Local energies for the spin-1/2 XXZ model on a square antiprism

The bonds ⟨ij⟩ are 1–2, 1–3, 1–7, 1–8, 2–3, 2–4, 2–8, 3–4, 3–5, 4–5, 4–6, 5–6, 5–7, 6–7, 6–8, 7–8. H = Σ J [Δ SᵢᶻSⱼᶻ − SᵢˣSⱼˣ − SᵢʸSⱼʸ], in the sector whose total Sᶻ is N below its maximum. Enclose the lowest eigenvalue E₀ for
  (a) N = 4; J = 16 on 1–2, 1–8, 2–3, 3–4, 4–5, 5–6, 6–7, 7–8 and 4 elsewhere; Δ = 1
  (b) N = 4; J = 4; Δ = −2

Bounds are rounded outwards (lower ones down, upper ones up). Percentages come from the rounded numbers as printed.

(a) No off-diagonal element is positive, so by Perron–Frobenius some ground state is nonnegative and has every symmetry. Up to the site permutations (1 2 3 4 5 6 7 8) and (1 3)(4 8)(5 7), and flipping all spins, the amplitudes (with their weights) are ψ₁ on ↓↓↓↓↑↑↑↑ (8), ψ₂ on ↓↓↓↑↓↑↑↑ (16), ψ₃ on ↓↓↓↑↑↓↑↑ (16), ψ₄ on ↓↓↑↓↑↓↑↑ (16), ψ₅ on ↓↓↑↓↑↑↓↑ (8), ψ₆ on ↓↓↑↑↓↓↑↑ (4), ψ₇ on ↓↑↓↑↓↑↓↑ (2). The weight w counts the configurations that share an amplitude. H is symmetric for the squared norm Σ wψ², and ⟨H⟩ = Σ wψ(Hψ)/Σ wψ². On the amplitudes, H acts as
  (Hψ)₁ = 16ψ₁ − 16ψ₂ − 8ψ₃
  (Hψ)₂ = −8ψ₁ − 4ψ₂ − 16ψ₃ − 4ψ₄ − 8ψ₅
  (Hψ)₃ = −4ψ₁ − 16ψ₂ − 4ψ₃ − 16ψ₄ − 4ψ₅ − 4ψ₆
  (Hψ)₄ = −4ψ₂ − 16ψ₃ − 20ψ₄ − 16ψ₅ − 8ψ₆ − 8ψ₇
  (Hψ)₅ = −16ψ₂ − 8ψ₃ − 32ψ₄ − 16ψ₅
  (Hψ)₆ = −16ψ₃ − 32ψ₄ − 8ψ₆
  (Hψ)₇ = −64ψ₄ − 24ψ₇
The row sums are −8, −40, −48, −72, −72, −56, −88, so E₀ ≥ −88 (Gershgorin).

For any positive ψ, the lowest level is a weighted average of the entry-by-entry ratios Hψ/ψ, as the overlap of ψ with that nonnegative ground state shows. So the least ratio is a lower bound (Barta), while ⟨H⟩ is an upper bound. ψ = (1, 2, 2, 4, 4, 3, 6) gives Hψ = (−32, −96, −136, −256, −240, −184, −400), with ratios of about −32, −48, −68, −64, −60, −61.33, −66.67. The least gives E₀ ≥ −68, and ⟨H⟩ = (−256 − 3072 − 4352 − 16384 − 7680 − 2208 − 4800)/(8 + 64 + 64 + 256 + 128 + 36 + 72) = −9688/157 ≤ −61.7070.

ψ = (1, 3, 4, 8, 7, 6, 13) gives Hψ = (−64, −172, −248, −500, −448, −368, −824), with ratios of about −64, −57.33, −62, −62.5, −64, −61.33, −63.38. The least gives E₀ ≥ −64, and ⟨H⟩ = (−512 − 8256 − 15872 − 64000 − 25088 − 8832 − 21424)/(8 + 144 + 256 + 1024 + 392 + 144 + 338) ≤ −62.4388.

ψ = (6, 17, 24, 49, 44, 36, 81) gives Hψ = (−368, −1048, −1496, −3072, −2736, −2240, −5080), with ratios of about −61.33, −61.65, −62.33, −62.69, −62.18, −62.22, −62.72. The least gives E₀ ≥ −5080/81 ≥ −62.7161, and ⟨H⟩ = (−17664 − 285056 − 574464 − 2408448 − 963072 − 322560 − 822960)/(288 + 4624 + 9216 + 38416 + 15488 + 5184 + 13122) ≤ −62.4779.

Hence −62.7161 ≤ E₀ ≤ −62.4779, a gap of 0.62% of the trial energy's depth below the best unsymmetrized configuration (at −24). Numerically (uncertified) E₀ ≈ −62.4802, so the lower bound has over 99% of the slack.

(b) Now
  (Hψ)₁ = −8ψ₁ − 4ψ₂ − 8ψ₃
  (Hψ)₂ = −2ψ₁ − 4ψ₂ − 4ψ₃ − 4ψ₄ − 2ψ₅
  (Hψ)₃ = −4ψ₁ − 4ψ₂ + 8ψ₃ − 4ψ₄ − 4ψ₅ − 4ψ₆
  (Hψ)₄ = −4ψ₂ − 4ψ₃ + 4ψ₄ − 4ψ₅ − 2ψ₆ − 2ψ₇
  (Hψ)₅ = −4ψ₂ − 8ψ₃ − 8ψ₄ + 8ψ₅
  (Hψ)₆ = −16ψ₃ − 8ψ₄ + 16ψ₆
  (Hψ)₇ = −16ψ₄
The row sums are −20, −16, −12, −12, −12, −8, −16, so E₀ ≥ −20.

ψ = (5, 4, 3, 3, 3, 3, 3) gives Hψ = (−80, −56, −48, −40, −40, −24, −48), with ratios of about −16, −14, −16, −13.33, −13.33, −8, −16. The least gives E₀ ≥ −16, and ⟨H⟩ = (−3200 − 3584 − 2304 − 1920 − 960 − 288 − 288)/(200 + 256 + 144 + 144 + 72 + 36 + 18) = −6272/435 ≤ −14.4183.

ψ = (17, 11, 9, 8, 8, 7, 9) gives Hψ = (−252, −162, −132, −112, −116, −96, −128), with ratios of about −14.82, −14.73, −14.67, −14, −14.5, −13.71, −14.22. The least gives E₀ ≥ −252/17 ≥ −14.8236, and ⟨H⟩ = (−34272 − 28512 − 19008 − 14336 − 7424 − 2688 − 2304)/(2312 + 1936 + 1296 + 1024 + 512 + 196 + 162) ≤ −14.5931.

ψ = (78, 49, 40, 34, 35, 30, 38) gives Hψ = (−1140, −718, −584, −496, −508, −432, −544), with ratios of about −14.62, −14.65, −14.6, −14.59, −14.51, −14.4, −14.32. The least gives E₀ ≥ −718/49 ≥ −14.6531, and ⟨H⟩ = (−711360 − 562912 − 373760 − 269824 − 142240 − 51840 − 41344)/(48672 + 38416 + 25600 + 18496 + 9800 + 3600 + 2888) ≤ −14.6012.

Hence −14.6531 ≤ E₀ ≤ −14.6012, a gap of 0.79% of the trial energy's depth below the best unsymmetrized configuration (at −8). Numerically E₀ ≈ −14.6016, so the lower bound has over 99% of the slack.